Heat-bath dynamics of an Ising chain with a three-spin coupling

Each site of an infinite chain has a spin + or −. A configuration's weight has a factor 3 for each triple of consecutive spins whose product is +, 2 for each pair of equal neighbours and 1/2 for each + spin. At rate 1 each site is redrawn given all the others. Bound the generator's gap Δ in equilibrium.

All bounds are rounded outwards (lower ones down, upper ones up). The percentage width comes from the printed bounds.

Minus the generator is H = Σhᵢ, with projectors hᵢ = 1 − (conditional average over site i). In each context, with a dot for that site, the odds of +:− are
54:1 in ++·++
6:1 in ++·+− −+·++
1:6 in ++·−+ +−·++ −+·−− −−·+−
3:2 in ++·−− −−·++
1:54 in +−·+− −+·−+
1:24 in +−·−+
3:8 in +−·−− −−·−+
2:3 in −+·+−
27:8 in −−·−−

Path coupling gives Δ ≥ κ if a one-site difference between two copies always heals faster, by κ, than it spreads. It spreads to a neighbour at the difference of that neighbour's two flip rates. The worst contexts, one for each net rate:
context | healing rate | spreading rates at offsets −2,−1,1,2 | net
−−−−·−−−− | 1 | 192/385, 22/35, 22/35, 192/385 | −69/55
++++·+++− | 1 | 48/385, 323/385, 323/385, 16/35 | −97/77
+++−·+−−− | 1 | 16/35, 323/385, 22/35, 16/35 | −76/55
−−+−·+−−− | 1 | 192/385, 323/385, 22/35, 16/35 | −548/385
−+++·+++− | 1 | 16/35, 323/385, 323/385, 16/35 | −613/385
So it fails.

H² is H plus anticommutators, and only nearby ones can be negative. They obey {hᵢ,hⱼ} ≥ −c(hᵢ + hⱼ), with c the largest canonical correlation below 1 between the two sites, given the rest. The leading cases at each distance, one for each nonzero value:
context | joint weights | c²
++··++ | [[54,1], [1,6]] | 323²/(55·7·55·7) = 104329/148225
++··−+ | [[6,36], [1,24]] | 108²/(42·25·7·60) = 162/6125
++··−− | [[18,12], [3,8]] | 108²/(30·11·21·20) = 162/1925
+−··−+ | [[1,54], [54,144]] | 2772²/(55·198·55·198) = 196/3025
+−··−− | [[1,6], [54,16]] | 308²/(7·70·55·22) = 4/25
−−··−− | [[9,54], [54,16]] | 2772²/(63·70·63·70) = 484/1225
++·+·+− | [[108,18], [2,3]] | 288²/(126·5·110·21) = 768/13475
++·−·++ | [[1,6], [6,4]] | 32²/(7·10·7·10) = 256/1225
++·−·−+ | [[1,24], [6,16]] | 128²/(25·22·7·40) = 1024/9625
++·−·−− | [[9,24], [54,16]] | 1152²/(33·70·63·40) = 3072/13475
+−·−·−− | [[9,24], [216,64]] | 4608²/(33·280·225·88) = 12288/105875
−+·−·−− | [[3,8], [162,48]] | 1152²/(11·210·165·56) = 9216/148225
−−·−·−− | [[81,216], [216,64]] | 41472²/(297·280·297·280) = 36864/148225
So c ≤ 323/385 and 192/385 at distances 1 and 2: H² ≥ (1 − 2Σc)H has coefficient −1.68 and fails.

The transfer matrix on ++, +−, −+, −− is [[6,2,0,0], [0,0,1,12], [2,6,0,0], [0,0,3,4]]/2. From 2x⁴ − 10x³ + 9x² − 40x + 128 = 0 its top eigenvalue is 4.198, with left vector (1, 1.094, 1.198, 2.987) and right (1, 1.198, 1.094, 0.7468). Unrounded, these give P(+++) = 0.122, P(++−) = 0.0488, P(+−+) = 0.0244, P(+−−) = 0.200, P(−++) = 0.0488, P(−+−) = 0.175, P(−−+) = 0.200, P(−−−) = 0.182, which add up to 1 before rounding.

Upper bounds. A test function Σₓe^(ikx)uₓ gives Δ ≤ f/S, its Dirichlet form over its variance, per site. Below, [w] is 1 where the string w occurs and 0 elsewhere. For u = [++++] at k = 0, f sums probability × rate × |change|² over one direction of each move that contributes: +++(−→+)+++ 0.000590 × 54/55 × 16; +++(−→+)++− 0.000236 × 54/55 × 9; +++(−→+)+− 0.00297 × 6/7 × 4; +++(−→+)−+ 0.0163 × 1/7 × 1; +++(−→+)−− 0.0148 × 3/5 × 1; −++(−→+)+++ 0.000236 × 54/55 × 9; −++(−→+)++− 0.0000940 × 54/55 × 4; −++(−→+)+− 0.00118 × 6/7 × 1; −+(−→+)+++ 0.00297 × 6/7 × 4; −+(−→+)++− 0.00118 × 6/7 × 1; +−(−→+)+++ 0.0163 × 1/7 × 1; −−(−→+)+++ 0.0148 × 3/5 × 1. S is the Fourier sum of the covariances at all distances, and both come from unrounded values. The best few distinct bounds from each length of string, with k the best multiple of π/2 or π/3 for each u:
u | mean | covariance at distance 0, 1, … | k | S | f | Δ ≤
spin | −0.210 | 0.956, 0.0599, −0.0376 | 0 | 1.579 | 0.5132 | 0.326
[++] | 0.171 | 0.142, 0.0929, 0.0581 | 0 | 0.629 | 0.112 | 0.179
[−−] | 0.381 | 0.236, 0.0363, −0.0588 | 2π/3 | 0.3246 | 0.1141 | 0.352
[+++] | 0.122 | 0.107, 0.0724, 0.0475 | 0 | 0.501 | 0.0760 | 0.152
[−+−] | 0.175 | 0.145, −0.0307, −0.0158 | 2π/3 | 0.274 | 0.0958 | 0.350
[++++] | 0.0873 | 0.0797, 0.0548, 0.0370, 0.0242 | 0 | 0.390 | 0.0586 | 0.151
Optimizing u on 3, 4, 5, 7, 9 sites (4, 8, 16, 64, 256 parameters, 0.7 s) gives Δ ≤ 0.138, 0.126, 0.122, 0.118, 0.116 at k = 0.

Lower bounds. Let εₘ be the least nonzero level of m consecutive terms with the worst fixed boundary. Terms more than 2 apart commute, so their products are ≥ 0, and ‖h‖ ≤ 1. Squaring the block and adding its translates, as Knabe did, then gives Δ ≥ (mεₘ − 2²)/(m − 2), which no length below makes positive. A semidefinite program also finds a γ for which H² − γH splits into positive m-term pieces and positive distant products, so Δ ≥ γ.
m | largest matrix | εₘ ≥ | that boundary | unknowns in the program | γ | seconds
3 | 8 | 0.1218 | ++…++ | 96 | 0.0317 | 0.08
4 | 16 | 0.1089 | ++…++ | 448 | 0.0631 | 0.2
5 | 32 | 0.0974 | ++…++ | 1920 | 0.0755 | 2
6 | 64 | 0.0913 | ++…++ | 7936 | 0.0866 | 81
7 | 128 | 0.0892 | ++…++ | – | not run | 0.1
8 | 256 | 0.0884 | ++…++ | – | not run | 0.6

So 0.0866 ≤ Δ ≤ 0.116, a width of 25% of the upper bound.